Two-electron density-matrix bounds for singlet AsCl, (12e, 8o)

The bond length is set to 2.15 Å. H is the Coulomb Hamiltonian of 12 electrons in the 8 natural orbitals of a ¹A₂ CASSCF/cc-pVDZ solution, with 19 inner orbitals (10 a₁, 1 a₂, 4 b₁, 4 b₂) kept full. This finite model is defined by its integrals in double precision, and its lower bounds say nothing about the continuum.

Orbitals (C2v labels; main atomic weights):
1 (a₁): Cl 3sσ
2 (a₁): σ on As; As 4s 86%
3 (b₁), 4 (b₂): Cl 3pπ
5 (a₁): σ; Cl 3p 66%, As 4p 29%
6 (b₁), 7 (b₂): As 4pπ
8 (a₁): σ*; As 4p 58%, Cl 3p 25%

The determinant Φ with occupations |22222200⟩ lies at −2693.6232 hartree. E is H's lowest singlet eigenvalue, in millihartree (mEh) from there, and −E will be called the correlation energy. How closely does each positivity condition bound E, and what does it forbid?

Energy bounds are rounded outwards (lower ones down, upper ones up). The gaps and percentages that follow come from the printed numbers.

⟨H⟩ is linear in the one- and two-electron density matrices (the moments), so its minimum under conditions that every state obeys is a lower bound, here certified in interval arithmetic. The minimizing moments are called the optimum. With annihilators a, occupations n = a†a and their total N, ⟨B†B⟩ ≥ 0 for any linear combination B of monomials aa (D), a†a† (Q) or a†a (G). For aaa (T1) or a†aa (T2), the three-electron terms cancel in ⟨B†B + BB†⟩ ≥ 0. The moments are spin-invariant, and obey the sum rules ⟨X(N − 12)⟩ = ⟨XS_z⟩ = 0 for X = 1 or a†a. So the 12 electrons form 21 singlet and 45 triplet pairs, and the 4 holes 3 and 3. The 352 distinct moments fill blocks of these sizes.
operators | A₁ | A₂ | B₁ | B₂
D, Q, spin 0 | 16 | 4 | 8 | 8
D, Q, spin 1 | 8 | 4 | 8 | 8
G, spin 0 | 24 | 8 | 16 | 16
G, spin 1 | 24 | 8 | 16 | 16
T1, spin 1/2 | 52 | 32 | 42 | 42
T1, spin 3/2 | 12 | 16 | 14 | 14
T2, spin 1/2 | 160 | 96 | 128 | 128
T2, spin 3/2 | 64 | 48 | 56 | 56

Full CI (72 ¹A₂ functions) gives a state Ψ with the leading weights |22222110⟩ 0.975, |22220112⟩ 0.0091, |22121211⟩ 0.0054, |22211121⟩ 0.0054, |22112220⟩ 0.0019, |20222112⟩ 0.0015 and occupations 1.999, 1.997, 1.991, 1.991, 1.970, 1.008, 1.008, 0.035. By symmetry Φ has no weight in it, so the correlation energy here includes a change of configuration. Another singlet has practically the same energy, so an optimum may resemble a mixture of states more than Ψ. Ψ proves E ≤ −44.6991 and is numerically exact, so a lower bound's gap to that is its own slack.

In the ladder, Pauli caps each spin orbital at one electron. An eigenvalue is the least value of a condition's mean square over B with coefficients of norm 1, and the last column has those below −10⁻⁵ of the next two conditions, at each optimum.
conditions | E ≥ | gap | gap over −E | seconds | eigenvalues
D | −10660 | 10615.3009 | 23748% | 0.04 | Q −4.8, G −29
D+Pauli | −6741 | 6696.3009 | 14981% | 0.04 | Q −1.0, G −9.1
DQ | −104.5 | 59.8009 | 134% | 0.05 | G −0.25, T1 −0.080
DG | −99.0 | 54.3009 | 121% | 0.07 | Q −0.25, T1 −0.23
DQG | −46.037 | 1.3379 | 3.0% | 0.09 | T1 −0.0020, T2 −0.0038
DQG+T1 | −45.700 | 1.0009 | 2.2% | 0.2 | T2 −0.0022
DQG+T2 | −44.7435 | 0.0444 | 0.099% | 1.2 | –
DQG+T1+T2 | −44.7435 | 0.0444 | 0.099% | 1.3 | –

D alone lets orbital 2 [σ on As] hold 5.71 electrons, and Pauli closes 37% of the D gap.

The D+Pauli optimum violates Q, for example on orbital 2 [σ on As]. For B = a†₂↑a†₂↓, B†B = (1−n₂↑)(1−n₂↓) = 1 − n₂↑ − n₂↓ + n₂↑n₂↓ has the mean 0.002 in Ψ, but −0.753 in that optimum. In all, Q closes 99.1% of the D+Pauli gap. Imposing this inequality alone gives E ≥ −6672, or 1.0% of the gain from Q.

The DQ optimum violates G, for example on orbitals 4 [Cl 3pπ], 5 [σ], 7 [As 4pπ] and 8 [σ*]. Take B₁ = a†₈↓a₅↓, B₂ = a†₇↑a₄↑ and B₃ = a†₅↑a₈↑.
rounded mean of | Ψ | DQ
B₁†B₁ = n₅↓(1−n₈↓) = n₅↓ − n₅↓n₈↓ | 0.983 | 0.933
B₂†B₂ = n₄↑(1−n₇↑) = n₄↑ − n₄↑n₇↑ | 0.496 | 0.450
B₃†B₃ = (1−n₅↑)n₈↑ = n₈↑ − n₅↑n₈↑ | 0.015 | 0.061
B₁†B₂ = a†₅↓a₈↓a†₇↑a₄↑ = −a†₅↓a†₇↑a₈↓a₄↑ | −0.004 | −0.002
B₁†B₃ = a†₅↓a₈↓a†₅↑a₈↑ = a†₅↑a†₅↓a₈↓a₈↑ | −0.094 | −0.252
B₂†B₃ = a†₄↑a₇↑a†₅↑a₈↑ = a†₄↑a†₅↑a₈↑a₇↑ | 0.024 | 0.116
For B = B₁ − B₂ + 3B₃, the last column gives ⟨B†B⟩ = 0.933 + 0.450 + 9×0.061 + 2×0.002 − 6×0.252 − 6×0.116 = −0.272, against 0.914 in Ψ. In all, G closes 98% of the DQ gap. Imposing this 3×3 block alone gives E ≥ −101.7, or 4.8% of the gain from G. All of G on these 4 orbitals gives E ≥ −97.7, or 12% of that gain.

The DG optimum violates Q, for example on orbitals 2 [σ on As] and 6, 7 [As 4pπ]. Take B₁ = a†₇↑a†₇↓, B₂ = a†₆↑a†₆↓ and B₃ = a†₂↑a†₂↓.
rounded mean of | Ψ | DG
B₁†B₁ = (1−n₇↑)(1−n₇↓) = 1 − n₇↑ − n₇↓ + n₇↑n₇↓ | 0.000 | 0.225
B₂†B₂ = (1−n₆↑)(1−n₆↓) = 1 − n₆↑ − n₆↓ + n₆↑n₆↓ | 0.000 | 0.225
B₃†B₃ = (1−n₂↑)(1−n₂↓) = 1 − n₂↑ − n₂↓ + n₂↑n₂↓ | 0.002 | 0.024
B₁†B₂ = a₇↓a₇↑a†₆↑a†₆↓ = a†₆↑a†₆↓a₇↓a₇↑ | 0.000 | −0.210
B₁†B₃ = a₇↓a₇↑a†₂↑a†₂↓ = a†₂↑a†₂↓a₇↓a₇↑ | 0.000 | −0.123
B₂†B₃ = a₆↓a₆↑a†₂↑a†₂↓ = a†₂↑a†₂↓a₆↓a₆↑ | 0.000 | −0.123
For B = B₁ + B₂ + B₃, the last column gives ⟨B†B⟩ = 0.225 + 0.225 + 0.024 − 2×0.210 − 2×0.123 − 2×0.123 = −0.438, against 0.002 in Ψ. In all, Q closes 98% of the DG gap. Imposing this 3×3 block alone gives E ≥ −83.9, or 29% of the gain from Q. All of Q on these 3 orbitals gives E ≥ −83.8, or 29% of that gain.

The DQG optimum violates T1, for example on orbitals 2 [σ on As], 5 [σ] and 8 [σ*]. Take B₁ = a₈↑a₂↓a₂↑ and B₂ = a₈↑a₅↓a₅↑ (braces are anticommutators).
rounded mean of | Ψ | DQG
{B₁†, B₁} = n₂↑n₂↓n₈↑ + (1−n₂↑)(1−n₂↓)(1−n₈↑) = 1 − n₂↑ − n₂↓ − n₈↑ + n₂↑n₂↓ + n₂↑n₈↑ + n₂↓n₈↑ | 0.0159 | 0.0151
{B₂†, B₂} = n₅↑n₅↓n₈↑ + (1−n₅↑)(1−n₅↓)(1−n₈↑) | 0.0022 | 0.0005
{B₁†, B₂} = [n₈↑ + (1−n₈↑)]a†₂↑a†₂↓a₅↓a₅↑ = a†₂↑a†₂↓a₅↓a₅↑ | 0.0035 | 0.0045
In the last column the cross term's size exceeds the Cauchy–Schwarz limit √(0.0151×0.0005) = 0.0027. For B = B₁ − 3B₂, ⟨B†B + BB†⟩ = 0.0151 + 9×0.0005 − 6×0.0045 = −0.0074, against 0.0147 in Ψ. In all, T1 closes 25% of the DQG gap. Imposing this 2×2 block alone gives E ≥ −45.986, or 15% of the gain from T1. All of T1 on these 3 orbitals gives E ≥ −45.971, or 20% of that gain.

The DQG optimum violates T2, for example on orbitals 5 [σ] and 8 [σ*]. For B = a†₈↓a₈↑a₅↑, {B†, B} = n₅↑n₈↑(1−n₈↓) + (1−n₅↑)(1−n₈↑)n₈↓ = n₈↓ + n₅↑n₈↑ − n₅↑n₈↓ − n₈↑n₈↓ has the mean 0.0001 in Ψ, but −0.0010 in that optimum. In all, T2 closes 97% of the DQG gap. Imposing this inequality alone gives E ≥ −45.866, or 13% of the gain from T2. All of T2 on these 2 orbitals gives E ≥ −45.864, or 13% of that gain.

T2 closes 96% of the DQG+T1 gap. Its eigenvalue −0.0022 at that optimum belongs to B = 0.44 n₈↓a₈↑ − 0.40 n₂↓a₈↑ − 0.39 n₂↑a₈↑ + 0.22 n₃↑a₈↑ + 0.22 n₄↑a₈↑ + …

The optima's moments, here and above, are uncertified. In this selection, n with no arrow counts both spins, and S is an orbital's spin.
rounded mean of | Ψ | DQG+T1+T2 | DQG+T1 | DQG | DQ
n₁ | 1.999 | 1.999 | 1.999 | 1.999 | 2.000
n₂ | 1.997 | 1.997 | 1.996 | 1.995 | 1.984
n₃, n₄ | 1.991 | 1.991 | 1.990 | 1.990 | 1.903
n₅ | 1.970 | 1.969 | 1.968 | 1.968 | 1.878
n₆, n₇ | 1.008 | 1.008 | 1.011 | 1.011 | 1.100
n₈ | 0.035 | 0.035 | 0.036 | 0.035 | 0.133
a†₈↑a†₈↓a₅↓a₅↑ | −0.094 | −0.094 | −0.095 | −0.095 | −0.252
a†₈↑a†₈↓a₂↓a₂↑ | −0.038 | −0.038 | −0.044 | −0.048 | −0.070
a†₈↑a†₈↓a₁↓a₁↑ | −0.015 | −0.015 | −0.016 | −0.016 | −0.013
S₆·S₇ | −0.740 | −0.370 | −0.368 | −0.368 | −0.309
S₅·S₈ | −0.008 | −0.008 | −0.008 | −0.008 | 0.000

So −44.7435 ≤ E ≤ −44.6991.